Stark shift of methaneselenol at 120 kV/cm

Treat methaneselenol (SMILES C[SeH]) as a rigid rotor with principal axes a, b and c, ignoring nuclear spin. Its calculated dipole (B3LYP/def2-SVPD) is 1.3 D along the a axis and 0.46 D along the b axis. With no angular momentum about the field, a state is a function of the field's direction n = (x, y, z) in the frame (a, b, c). In GHz, with its rounded rotational constants, a coupling of 0.5034 per D·kV/cm and L = −i n×∇ on the unit sphere,

H = 93.75 L_x² + 9.199 L_y² + 8.859 L_z² − 78.5x − 27.8y.

Bound its lowest eigenvalue E, and how well 120 kV/cm orients the dipole. All claims are about this model, not about experiment.

Bounds, including derived ones and any figure marked "at least", are rounded outwards (lower ones down, upper ones up), and the field term's minimum is rounded down. Gaps and percentages come from the printed bounds.

The field term alone gives E ≥ −83.2772. To use the kinetic energy, take Barta's bound E ≥ min Hψ/ψ with ψ = exp(k·n). The linear part of this local energy is (18.058k_x − 78.5)x + (102.609k_y − 27.8)y, when k_z = 0, and the rest is −93.75(n×k)_x² − 9.199(n×k)_y² − 8.859(n×k)_z². Cancelling the linear part, with k ≈ (4.35, 0.271, 0), proves E ≥ −181, worse than before. The better choice k = (1.7, 0.21, 0) has

Hψ/ψ ≈ −47.801x − 6.252y − 0.391x² + 6.325xy − 25.603y² − 30.719z².

Add 30.72(x² + y² + z² − 1), which is zero, and complete the squares:

30.33(x + 0.1043y − 0.788)² + 4.788(y − 0.1324)² + 0.000515z² − 49.639.

Done in exact fractions, this gives E ≥ −49.64.

From above, k = (2.03, 0.23, 0) has |⟨n⟩| = coth 2|k| − 1/(2|k|) = 0.755826, with |k| = 2.04299, and energy (0.755826/2.04299)(9.029·2.03² + 51.3045·0.23² − 78.5·2.03 − 27.8·0.23). Hence E ≤ −46.55.

For a convergent ladder, keep the spherical harmonics up to J, and within the rest replace the field term by its minimum, about −83.2772. That lowers H and leaves only shell J + 1 coupled; higher shells lie above 8.859(J + 2)(J + 3) − 83.2772. At J = 0 the coupled levels solve E = −78.5²/[3(−65.22 − E)] − 27.8²/[3(19.33 − E)], the rest of shell 1 lies at 19.67, and the bound is the least of all these.

J | lower | Ritz (upper) | gap/|E| | time
0 | −89 | 0 | 191% | 5 ms
1 | −64 | −38 | 56% | 6 ms
2 | −47.8 | −45.8 | 4.3% | 5 ms
3 | −46.730 | −46.662 | 0.15% | 7 ms
4 | −46.7064 | −46.7050 | 0.0030% | 7 ms
5 | −46.706001 | −46.705987 | 3.0×10⁻⁵% | 8 ms
6 | −46.705999 | −46.705998 | 2.1×10⁻⁶% | 10 ms

So the exponentials miss E by 6.3% from below and 0.33% from above, and the ladder passes them at J = 2 and J = 3. Second-order perturbation theory, −(78.5²/18.058 + 27.8²/102.609)/3 = −116.3, is too low by at least 69. Harmonic libration about the field, with quanta 38.41 and 55.69, gives half their sum less 83.2772, or −36.23, too high by at least 10. Taken alone, the dipole along a gives [−45.535, −45.534] and the dipole along b gives [−2.4825, −2.4824]; their sum is too low by at least 1.3.

E is concave in the field, and its slope against the relative field is −√(78.5² + 27.8²)⟨cos⟩, for the angle between dipole and field. At 118.8 and 121.2 kV/cm it is at least −46.0935 and −47.3196, against at most −46.7059 midway. So (−46.0935 + 46.7059)/0.01 ≤ √(78.5² + 27.8²)⟨cos⟩ ≤ (−46.7059 + 47.3196)/0.01, and for methaneselenol ⟨cos⟩ lies in [0.7353, 0.7370]. The last Ritz state has ⟨n⟩ = (0.751, 0.085, 0), uncertified, for a dipole along (0.943, 0.334, 0). The next eigenvalue of this H, 18.058 above E without a field, lies in [15.97588, 15.97589] by the last row's matrices, which is 62.6818 to 62.6819 above it.

Gaps and ratios use the printed bounds unless stated. Intermediate decimals and uncertified values are each rounded from full precision. The comparisons with E use the table's best bounds, which are tighter than the worked exponentials'.